BC¹⁰⁺ at a bond length of 1, 2pσ state: a lower bound for an excited state, by cutting at its nodes

An electron moves around two fixed nuclei on the z axis: A, of charge 6, at z = −0.5, and B, of charge 5, at z = 0.5. Its distances are a from A and b from B. In atomic units, without the constant Coulomb energy between A and B,
  H = −∇²/2 + V, with V = −6/a − 5/b.
Use the prolate spheroidal coordinates λ = a + b and μ = a − b, and let p = λ² − μ², so that λ ≥ 1, −1 ≤ μ ≤ 1 and V = 2μ/p − 22λ/p. The eigenfunctions with angular momentum 0 about the axis can be taken to be a function of λ times a function of μ. E is the energy of the one with no nodes in λ and one node in μ, named here by its united-atom limit. Numerically, E ≈ −18.5263 (computed). The task is to prove E ≥ −18.55 without a basis set.

On functions of λ and μ, 0.5p(H + 18.55) acts as the sum of
  L = −(λ² − 1)∂²/∂λ² − 2λ∂/∂λ + 9.275λ² − 11λ and
  M = −(1 − μ²)∂²/∂μ² + 2μ∂/∂μ + μ − 9.275μ².
Let F be L's eigenvalue with no nodes, and G be M's with one node. If −18.55 is replaced by a higher energy, F + G falls, because p > 0, and it vanishes at E. So the claim is that F + G ≥ 0. Numerically F ≈ 3.50854 and G ≈ −3.49928, so the two lower bounds can afford to lose 0.00926 between them.

To bound an eigenvalue with n nodes, cut the range at any n points. Vanishing there is n conditions, so by the min–max principle the eigenvalue is at least the lowest of the pieces' own lowest eigenvalues, for functions that vanish at the cuts. Nothing is lost if the cuts are at the true nodes. By Barta's inequality, a piece's lowest eigenvalue is at least the infimum of w = Lφ/φ, or Mφ/φ, for any smooth φ that is positive inside it. Take φ to be exp(−S) times a factor that vanishes at the cuts, with separate coefficients in S on each piece. Each round works on one variable, and first tries moving its cuts, if any are free to move. If there are none, or that wins back too little of the loss, it adds a term instead. The terms to try are drawn at random from a short list, with some constants sized from the computed mean of λ. They are judged by the total over the pieces, since moving the cuts can share out a gain. Optimized values are only computed. The losses come from the printed numbers, as does the final percentage, which is rounded up.

λ needs no cut.
On λ ≥ 1, with φ = exp(−αλ),
  w = −α²(λ² − 1) + (2α − 11)λ + 9.275λ².
The best choice is α ≈ 2.63, for which inf w ≈ 3.424.

First cut μ at the node of the united atom's spherical harmonic, μ = 0.
On −1 ≤ μ ≤ 0, with φ = −μ exp(−αμ),
  w = 2α(1 − μ²)/μ + 2 − α²(1 − μ²) + (1 − 2α)μ − 9.275μ².
The best choice is α ≈ 0.000, for which inf w ≈ −8.3.
On 0 ≤ μ ≤ 1, with φ = μ exp(−αμ),
  w = 2α(1 − μ²)/μ + 2 − α²(1 − μ²) + (1 − 2α)μ − 9.275μ².
The best choice is α ≈ 0.000, for which inf w ≈ −6.3.

Round 1. The bounds lose 0.085 on F and 4.8 on G, so work on G. The lowest piece is −1 ≤ μ ≤ 0. A piece's level rises as it shrinks, so adjust the cut numerically, towards equal bounds. Rounded, the new cut is at μ = −0.2, and inf w on the pieces is −7.4 and −7.0.

Round 2. The bounds lose 0.085 on F and 3.9 on G, so work on G. An attempt to move the cut gains little. The piece whose bound is furthest below its own computed level is −0.2 ≤ μ ≤ 1, where the best S is about 0.21μ, for which w is 2.0, 2.0, 0.6, −2.4 and −5.3 at μ = −0.1, 0.1, 0.4, 0.7 and 0.9. Try another term in S:
  term | inf w on each piece
  μ² | −4.78, −3.56
  ln(2 + μ) | −5.01, −3.43
  μ⁶ | −5.61, −5.01
Keep μ², which has the highest total, so that S = αμ + βμ².

Round 3. The bounds lose 0.085 on F and 1.3 on G, so work on G. The lowest piece is −1 ≤ μ ≤ −0.2. A piece's level rises as it shrinks, so adjust the cut numerically, towards equal bounds. Rounded, the new cut is at μ = −0.5, and inf w on the pieces is −3.430 and −3.731.

Round 4. The bounds lose 0.085 on F and 0.23 on G, so work on G. An attempt to move the cut gains little. The piece whose bound is furthest below its own computed level is −0.5 ≤ μ ≤ 1, where the best S is about −0.14μ − 0.81μ², for which w is −2.52, −2.18, −2.66, −3.44 and −3.68 at μ = −0.4, −0.1, 0.3, 0.6 and 0.9. Try another term in S:
  term | inf w on each piece
  1/(2 + μ) | −3.3878, −3.5187
  μ⁴ | −3.3828, −3.5570
  ln(2 − μ) | −3.3813, −3.5533
  ln(2 + μ) | −3.3858, −3.5113
  1/(2 − μ) | −3.3818, −3.5698
Keep ln(2 + μ), which has the highest total, so that S = αμ + βμ² + γ ln(2 + μ).

Round 5. The bounds lose 0.085 on F and 0.012 on G, so work on F. The best S is about 2.626λ, for which w is 3.527, 3.424, 4.000, 8.720 and 32.435 at λ = 1, 1.2, 1.7, 2.7 and 4.7. Try another term in S:
  term | inf w
  1/λ | 3.49072
  ln(2 + λ) | 3.48065
  λ³ | not tried, as it would send w to −∞ for large λ
  1/(2 + λ) | 3.50831
  ln(λ) | 3.49979
Keep 1/(2 + λ), so that S = αλ + β/(2 + λ).

Round 6. The bounds lose 0.00023 on F and 0.012 on G, so work on G. The lowest piece is −0.5 ≤ μ ≤ 1. A piece's level rises as it shrinks, so adjust the cut numerically, towards equal bounds. Rounded, the new cut is at μ = −0.485, and inf w on the pieces is −3.5048 and −3.5084.

Round 7. The bounds lose 0.00023 on F and 0.0091 on G, so work on G. An attempt to move the cut gains little. The piece whose bound is furthest below its own computed level is −0.485 ≤ μ ≤ 1, where the best S is about −6.5569μ + 0.3035μ² + 12.72 ln(2 + μ), for which w is 7.5845, −3.1934, −3.5060, −3.5047 and −3.5083 at μ = −0.4, −0.1, 0.3, 0.6 and 0.9. Try another term in S:
  term | inf w on each piece
  μ⁶ | −3.4994, −3.5076
  ln(1 + μ²) | −3.4992, −3.5062
  1/(2 + μ) | −3.4989, −3.5033
  1/(2 − μ) | −3.4992, −3.5076
  μ⁴ | −3.4989, −3.5063
Keep 1/(2 + μ), which has the highest total, so that S = αμ + βμ² + γ ln(2 + μ) + δ/(2 + μ).

The bounds are now about 3.50831 and −3.50331, whose sum is safely positive. So it is enough to prove F ≥ 3.506 and G ≥ −3.506. On each piece, try subsets of the terms, and keep the fewest that leave room for rounding. Round their coefficients one at a time, optimizing the rest again. With these rounded coefficients, each piece's inequality is one for a polynomial on an interval, and is proved by Bernstein subdivision:
  λ ≥ 1: φ = exp(−S) with S = 2.955λ + 3.05/(2 + λ) gives w ≥ 3.506
  −1 ≤ μ ≤ −0.485: φ = (−0.485 − μ) exp(−S) with S = 0.279μ − 1.182μ² − 1.2 ln(2 + μ) gives w ≥ −3.506
  −0.485 ≤ μ ≤ 1: φ = (0.485 + μ) exp(−S) with S = −12.337μ + 0.757μ² + 34 ln(2 + μ) + 20/(2 + μ) gives w ≥ −3.506
Hence F + G ≥ 0, and E ≥ −18.55, which is within 0.13% of the computed E.